Glauber dynamics of the Ising ferromagnet on the star lattice 3.12.12

Every site of the star lattice 3.12.12 (each site has 2 triangle bonds and 1 linking bond) has a spin + or −. A configuration's weight has a factor 4/3 per triangle bond with equal spins and 5/2 per linking bond with equal spins. At rate 1 each site is redrawn given the rest. Bound the generator's least nonzero decay rate Δ, for all large periodic systems whose sides are multiples of 6 cells.

All bounds and ranges are rounded outwards (lower limits down, upper ones up). The percentage width comes from the printed bounds.

Dobrushin's bound. A one-site difference between two coupled copies heals at rate 1. It spreads to a neighbour no faster than its influence, the total variation by which it changes that neighbour's law. So Δ ≥ 1 − Σ influence. Throughout, outside neighbours are treated as independent, even if shared or adjacent, which only adds cases. A site's law, as one neighbour (the partner) changes, with one row for each value of its odds:
other neighbours | odds +:− without the partner | P(+) if the partner is +, − | influence
triangle bond:
triangle +, linking + | 10:3 | 40/49, 5/7 | 5/49
triangle +, linking − | 8:15 | 32/77, 2/7 | 10/77
triangle −, linking + | 15:8 | 5/7, 45/77 | 10/77
triangle −, linking − | 3:10 | 2/7, 9/49 | 5/49
linking bond:
triangle ++ | 16:9 | 40/49, 32/77 | 216/539
triangle +− | 1:1 | 5/7, 2/7 | 3/7
triangle −− | 9:16 | 45/77, 9/49 | 216/539
Here 1 − (2·10/77 + 1·3/7) gives Δ ≥ 24/77.

Pairs. Minus the generator is a sum H of projectors hₓ = 1 − (conditional average over site x), which commute unless adjacent, so H² ≥ H + Σ{h,h′} over bonds. Also {h,h′} ≥ −c(h + h′), with c the two sites' maximal correlation given the rest. The largest distinct values:
bond | their odds without each other | joint weights | c²
triangle | 8:15, 8:15 | [[64,90], [90,225]] | 6300²/(154·315·154·315) = 100/5929
linking | 1:1, 1:1 | [[5,2], [2,5]] | 21²/(7·7·7·7) = 9/49
So the largest c on each bond equals the largest influence, and this gains nothing on Dobrushin.

The coefficient of h may depend on the other sites, which h leaves alone. An exact check shows {h,h′} + ah + a′h′ ≥ 0 with these a, listed by the site's odds without its partner, for partner +, −:
linking bond: 16:9 → 0.42, 0.4; 1:1 → 0.43, 0.43; 9:16 → 0.4, 0.42
triangle bond: 10:3 → 0.13, 0.1; 15:8 → 0.13, 0.13; 8:15 → 0.13, 0.13; 3:10 → 0.1, 0.13
Over its bonds, a site's a add up to 0.42 + 2·0.13 = 0.68 amid triangle ++, linking +; 0.4 + 2·0.13 = 0.66 amid triangle ++, linking −; 0.43 + 0.1 + 0.13 = 0.66 amid triangle +−, linking +; 0.43 + 0.13 + 0.1 = 0.66 amid triangle +−, linking −; 0.4 + 2·0.13 = 0.66 amid triangle −−, linking +; 0.42 + 2·0.13 = 0.68 amid triangle −−, linking −. The largest possible sum is 0.68, so Δ ≥ 0.32.

Clusters. A semidefinite program shares the products in H² among the bonds and the connected sets of k sites, so that each set's Σb{h,h′} + Σah is ≥ 0 for every boundary. Then Δ ≥ 1 − Σa, summed over the sets that contain a site.
k | shapes | boundary cases | Δ ≥ (each a constant) | Δ ≥ (each a depends on the neighbours) | unknowns in the latter | seconds
2 | 2 | 16 | 0.311 | 0.344 | 14 | 0.01
3 | 2 | 44 | 0.341 | 0.3532 | 46 | 0.06
4 | 3 | 82 | 0.3481 | 0.3555 | 76 | 0.3
5 | 3 | 148 | 0.3516 | 0.3561 | 125 | 5
Without the positive products of non-neighbours, k = 5 gives 0.3550.

Upper bound. Δ ≤ ⟨H²⟩/⟨H⟩ for any test function. Take Σεₓuₓ, with u = 1, −1 on +, − and ε of one sign. With dₓ = hₓuₓ, the ratio is 1 + 2Σ_bonds Re(ε*ε′)⟨dd′⟩/Σ_sites |ε|²⟨d²⟩. Each average lies between its extremes over all boundary conditions of a surrounding patch:
patch | ⟨d²⟩ | ⟨dd′⟩ triangle | ⟨dd′⟩ linking | Δ ≤
6 sites (0.01 s) | 0.777 to 0.793 | −0.091 to −0.0893 | −0.328 to −0.315 | 0.378
10 sites (0.02 s) | 0.782 to 0.788 | −0.0908 to −0.0899 | −0.325 to −0.323 | 0.3620
14 sites (0.03 s) | 0.7849 to 0.786 | −0.0906 to −0.0903 | −0.3242 to −0.3235 | 0.3587
20 sites (0.7 s) | 0.7853 to 0.7857 | −0.09049 to −0.09045 | −0.324 to −0.3238 | 0.3577
Per cell, the last is 1 + (−12·0.09045 − 6·0.3238)/(6·0.7857). So 0.3561 ≤ Δ ≤ 0.3577, a width of 0.45% of the upper bound.